Valence bonds for a Heisenberg magnet on a graph of six sites and eight bonds

Site i has spin sᵢ and spin vector Sᵢ (ħ = 1). Enclose the lowest level E₀ of total spin 0, for
  (a) H = 2S₁·S₂ + 3S₁·S₃ + 2S₂·S₃ + 2S₂·S₄ + 3S₃·S₄ + S₃·S₅ + S₃·S₆ + 2S₅·S₆, with all spins 1/2
  (b) H = S₁·S₂ + S₁·S₃ + S₂·S₃ + S₂·S₄ + S₃·S₄ + S₃·S₅ + S₃·S₆ + S₅·S₆, with all spins 1/2
  (c) H = 3S₁·S₂ + 3S₁·S₃ + 2S₂·S₃ + 3S₂·S₄ + 3S₃·S₄ + 3S₃·S₅ + 3S₃·S₆ + 2S₅·S₆, with all spins 1/2
  (d) H = 2S₁·S₂ + 2S₁·S₃ + 3S₂·S₃ + 2S₂·S₄ + 2S₃·S₄ + S₃·S₅ + S₃·S₆ + 2S₅·S₆, with all spins 1/2

(a) Let (i j) be the singlet ↑ᵢ↓ⱼ − ↓ᵢ↑ⱼ. A basis is a = (1 2)(3 4)(5 6), b = (1 6)(2 3)(4 5), c = (1 2)(3 6)(4 5), d = (1 4)(2 3)(5 6), e = (1 6)(2 5)(3 4). The operator Tᵢⱼ = ½ − 2Sᵢ·Sⱼ is 1 minus the swap, and crossed bonds reduce by (1 3)(2 4) = (1 2)(3 4) + (1 4)(2 3). It turns a, b, c, d, e into
  T₁₂: 2a, −c, 2c, −a, −a
  T₁₃: a + d, b + c, b + c, a + d, −a − b − c − d
  T₂₃: −d, 2b, −b, 2d, −b
  T₂₄: a + d, b + e, −a − b − d − e, a + d, b + e
  T₃₄: 2a, −e, −a, −a, 2e
  T₃₅: a + c, b + e, a + c, −a − b − c − e, b + e
  T₃₆: −c, −c, 2c, a + b + c + d + e, a + b + c + d + e
  T₅₆: 2a, −d, −a, 2d, −a
Here H = 4 + K/2 with K = −2T₁₂ − 3T₁₃ − 2T₂₃ − 2T₂₄ − 3T₃₄ − T₃₅ − T₃₆ − 2T₅₆, and
  Ka = −20a − 3d
  Kb = −10b + 2d
  Kc = 6a + b − 10c + 2d + 2e
  Kd = −14d
  Ke = 6a + b + 2c + 2d − 10e

The characteristic polynomial is x⁵ + 64x⁴ + 1596x³ + 19424x² + 115520x + 268800 = (x + 8)(x + 10)(x + 12)(x + 14)(x + 20). The lowest root is −20. Hence E₀ = −6. The best single pairing, (1 2)(3 4)(5 6), has −21/4, so resonance supplies about 13% of E₀. An eigenvector is 2a + d.

(b) Here H = 2 + K/2 with K = −T₁₂ − T₁₃ − T₂₃ − T₂₄ − T₃₄ − T₃₅ − T₃₆ − T₅₆, and
  Ka = −9a − d
  Kb = −5b + c + d − e
  Kc = 2a + b − 6c + d + e
  Kd = −7d
  Ke = 2a − b − 5e

The characteristic polynomial is x⁵ + 32x⁴ + 402x³ + 2476x² + 7469x + 8820 = (x + 4)(x + 5)(x + 7)²(x + 9). The lowest root is −9. Hence E₀ = −5/2 = −2.5. The best single pairing, (1 3)(2 4)(5 6), has −9/4, so resonance supplies about 10% of E₀. An eigenvector is 2a + d.

(c) Here H = 11/2 + K/2 with K = −3T₁₂ − 3T₁₃ − 2T₂₃ − 3T₂₄ − 3T₃₄ − 3T₃₅ − 3T₃₆ − 2T₅₆, and
  Ka = −25a − 4d
  Kb = −13b + 3c + 2d − 3e
  Kc = 5a + 2b − 18c + 3d + 3e
  Kd = −17d
  Ke = 5a − 4b − 15e

The characteristic polynomial is x⁵ + 88x⁴ + 3038x³ + 51392x² + 425505x + 1377000 = (x + 15)(x + 17)(x + 25)(x² + 31x + 216). The factor x² + 31x + 216 first vanishes at −31/2 − √97/2 ≈ −20.42. The lowest root is −25. Hence E₀ = −7. The best single pairing, (1 3)(2 4)(5 6), has −6, so resonance supplies about 14% of E₀. An eigenvector is 2a + d.

(d) Here H = 15/4 + K/2 with K = −2T₁₂ − 2T₁₃ − 3T₂₃ − 2T₂₄ − 2T₃₄ − T₃₅ − T₃₆ − 2T₅₆, and
  Ka = −17a − d
  Kb = −11b + c + 2d − e
  Kc = 5a + 3b − 9c + 2d + 2e
  Kd = −15d
  Ke = 5a + b + c + d − 8e

The characteristic polynomial is x⁵ + 60x⁴ + 1406x³ + 16056x² + 89217x + 192780 = (x + 7)(x + 9)(x + 12)(x + 15)(x + 17). The lowest root is −17. Hence E₀ = −19/4 = −4.75. The best single pairing, (1 2)(3 4)(5 6), has −9/2, so resonance supplies about 5.3% of E₀. An eigenvector is 2a + d.